Three bosons in a harmonic trap with a dimple, in one dimension

Three bosons (ħ = m = 1) move in the continuum on the whole line, in the potential v(x) = 0.5x² − exp(−(x − 1)²/0.25). They have the softened dipolar repulsion w(r) = 1/(r² + 1)^(3/2). E is the lowest level, and E′ the second level.

Bounds, including those on v, orbital energies and Onsager's cost, are rounded outwards (lower ones down, upper ones up). Gaps and the percentage recovered come from the printed numbers.

Cutting the line at ±5 with Neumann conditions can only lower E, and v ≥ 12.499 outside. With one, two or three particles out there, their repulsion dropped and the rest bounded as below, the energy is at least 0.984 + 12.499 = 13.483, 0.225 + 2 × 12.499 = 25.223 or 3 × 12.499 = 37.497. So a lower bound for |x| < 5 holds on the whole line, up to 13.483.

Inside the cuts, orbitals 1 to 4 have energies of at least 0.225, 1.230, 2.374, 3.399. Dropping w gives E ≥ 3 × 0.225 = 0.675.

Onsager: w is positive definite, so the three particles with countercharges 0.9, 0.8 and 1 at −0.5, 0.25 and 1 have energy ≥ 0, self-terms included. In place of their repulsion, v gains 0.9w(|x + 0.5|) + 0.8w(|x − 0.25|) + w(|x − 1|), at a cost of ½(3 + 0.9² + 0.8² + 1²)w(0) + 1.52w(0.75) + 0.9w(1.5) ≤ 3.657. The new levels inside the cuts give E ≥ 3 × 1.711 − 3.657 = 1.476, recovering 52% of w's effect (about 1.55).

A preliminary trial state gives E ≤ 2.23. Bazley's inequality w ≥ P[P(w + c)⁻¹P]⁻¹P − c holds for any projection P and shift c > 0. If P keeps the orbital products with energy under the cutoff 2.23 + 3c, all others stay at or above 2.23, and a finite matrix gives the bound. Projected singly, the pairs in the orbitals (1,1,1), even or odd under exchange, would trade means for harmonic means:
pair | number | ⟨w⟩ | 1/⟨1/(w + 0.15)⟩ − 0.15
(1,1) even | 3 | 0.573 | 0.413
First order is about 0.675 + 3 × 0.573 ≈ 2.394. The cutoff 2.68 keeps two states and gives 1.911. The best trial state's main configurations in the first eight orbitals have these uncertified weights.
orbitals | energy | in that matrix's lowest state | in the best trial state
(1,1,1) | 3 × 0.225 = 0.675 | 0.9624 | 0.9058
(1,1,3) | 2 × 0.225 + 2.374 = 2.824 | left out | 0.0380
(1,1,2) | 2 × 0.225 + 1.230 = 1.680 | 0.0376 | 0.0283
(1,2,2) | 0.225 + 2 × 1.230 = 2.685 | left out | 0.0242
(1,1,4) | 2 × 0.225 + 3.399 = 3.849 | left out | 0.0014
(1,2,3) | 0.225 + 1.230 + 2.374 = 3.829 | left out | 0.0008
(1,3,3) | 0.225 + 2 × 2.374 = 4.973 | left out | 0.0004
all others | – | under 0.0005 | 0.0011

Rayleigh–Ritz with walls at ±5 gives upper bounds, and gaps are relative to w's effect, 1.55.
c | cutoff | Neumann states | lower | upper | gap | time
0.15 | 2.68 | 2 | 1.91 | 2.37 | 30% | 30 ms
0.5 | 3.73 | 5 | 2.159 | 2.241 | 5.3% | 30 ms
1.5 | 6.73 | 16 | 2.217 | 2.232 | 0.97% | 30 ms
3 | 11.23 | 67 | 2.2272 | 2.2286 | 0.090% | 30 ms
5 | 17.23 | 198 | 2.22808 | 2.22828 | 0.013% | 50 ms
10 | 32.23 | 914 | 2.2282163 | 2.2282239 | 0.00049% | 0.39 s
So 2.2282163 ≤ E ≤ 2.2282239. The trial state has ⟨Σw⟩ ≈ 1.38 and largest natural occupations 2.936, 0.059, 0.005, under 0.001.

The same method encloses the other states.
state | bound without w (inside the cuts) | main orbitals and weight | lower | upper | minus E
second level | 1.680 | (1,1,2), 86% | 3.2336098 | 3.2336189 | [1.0053859, 1.0054026]
third level | 2.685 | (1,2,2), 51% | 3.992127 | 3.992139 | [1.7639031, 1.7639227]

Other repulsions give:
w | E | E′ − E
0.1/(r² + 1)^(3/2) | [0.84818, 0.84820] | [1.00298, 1.00301]
0.25/(r² + 1)^(3/2) | [1.09746, 1.09748] | [1.00102, 1.00106]
0.5/(r² + 1)^(3/2) | [1.49611, 1.49615] | [0.99958, 0.99966]
1.5/(r² + 1)^(3/2) | [2.87547, 2.87554] | [1.02094, 1.02108]